Young-diagram inequalities for the SU(3) ladder with second-neighbour leg bonds

For each n ∈ ℤ, the sites aₙ and bₙ have three states (colours), P swaps two sites, and

H = Σₙ [P(aₙ, aₙ₊₁) + P(bₙ, bₙ₊₁) + 2 P(aₙ, bₙ) + P(aₙ, aₙ₊₂) + P(bₙ, bₙ₊₂)].

Bound the ground-state energy per cell, e, in exact rationals.

Bounds and percentage ranges are rounded outwards (lower ends down, upper ends up), but values after ≈ are rounded to the nearest. The gap and percentages come from the printed bounds.

Averaged over n, let x = ⟨P(aₙ, aₙ₊₁) + P(bₙ, bₙ₊₁)⟩/2, y = ⟨P(aₙ, bₙ)⟩ and z = ⟨P(aₙ, aₙ₊₂) + P(bₙ, bₙ₊₂)⟩/2, so that e = 2x + 2y + 2z. A block here is two groups of sites, with one coupling inside each and one between them. The sum P(A) of all swaps in a group equals Σ(column − row) over the boxes of its Young diagram, which has at most three rows and is written by row lengths. The swaps across are P(A; B) = P(A ∪ B) − P(A) − P(B), and α⊗β → γ gives the diagrams of A, B and A ∪ B. A block's lowest level, averaged over its images under the lattice's symmetries, is a linear inequality on the means, and a linear program combines these.

Single bonds give x ≥ −1, y ≥ −1 and z ≥ −1, so e ≥ −2 − 2 − 2 = −6. Such blocks of three gain nothing in x, y and z alone.

Blocks of four sites:
- P(a₁, b₂; b₁, a₂) is least for [11]⊗[2] → [211], at −2 + 1 − 1 = −2, tied with [2]⊗[11] → [211] and [2]⊗[2] → [22], so x + y ≥ −1 (the last optimum had −2).
- P(a₁, a₄; a₂, a₃) is least for [11]⊗[2] → [211], at −2 + 1 − 1 = −2, tied with [2]⊗[11] → [211] and [2]⊗[2] → [22], so x + z ≥ −1 (was −2).
- P(a₁, b₃; b₁, a₃) is least for [11]⊗[2] → [211], at −2 + 1 − 1 = −2, tied with [2]⊗[11] → [211] and [2]⊗[2] → [22], so y + z ≥ −1 (was −2).
Then e = (x + y) + (x + z) + (y + z) ≥ −1 − 1 − 1 = −3. An optimal point is x = −1/2, y = −1/2, z = −1/2. Such blocks of five gain nothing in x, y and z alone.

Blocks of six sites:
- P(a₁, a₂, b₃, a₄, a₅; a₃) is least for [32]⊗[1] → [321], at 0 − 2 = −2, tied with [41]⊗[1] → [411], so 2x + y + 2z ≥ −2 (was −5/2).
Then e = (2/3)(x + y) + (2/3)(2x + y + 2z) + (2/3)(y + z) ≥ −2/3 − 4/3 − 2/3 = −8/3 ≈ −2.6667. An optimal point is x = −1/3, y = −2/3, z = −1/3.

All two-group blocks of up to six among nine consecutive sites (ordered a₁, b₁, a₂, …), with 9 unknowns, stay at −8/3.

From above, take products of antisymmetrized blocks. A swap is −1 inside one, and between blocks its mean is the chance of equal colours. Periods of 1, 2, 3 and 4 cells were searched.
- Single sites, repeated every three cells: give colour 1 to a₁, b₃, colour 2 to b₁, a₂ and colour 3 to b₂, a₃. Then x = 0, y = 0 and z = 0, so e ≤ 0.
- Pairs, repeated every three cells: antisymmetrize a₁b₁ in colours {1, 2}, a₂b₂ in colours {1, 3} and a₃b₃ in colours {2, 3}. Then x = 1/4, y = −1 and z = 1/4, so e ≤ −1.
- Up to three sites: nothing lower was found.

Numerically, weighted clusters of 9 sites certify e ≥ −2.305 (1 s), and a matrix-product state of bond dimension 32 certifies e ≤ −1.674 (3 s). The gap between the rational bounds −8/3 and −1 is 1.67, about 45% of the best upper bound's depth below the infinite-temperature energy of 2. By the numerical bounds, the rational lower bound's own error is 21 to 60% of that gap.

The matrix-product state has x = −0.195, y = −0.576 and z = −0.067 (uncertified).

With coupling J on the x and z bonds, e = 2Jx + 2y + 2Jz. The inequalities above give:

J | optimal x, y, z | e ≥
0 to 1/2 | 0, −1, 0 | −2
1/2 to 2 | −1/3, −2/3, −1/3 | −4/3 − (4/3)J
2 to 8 | 0, 0, −1 | −2J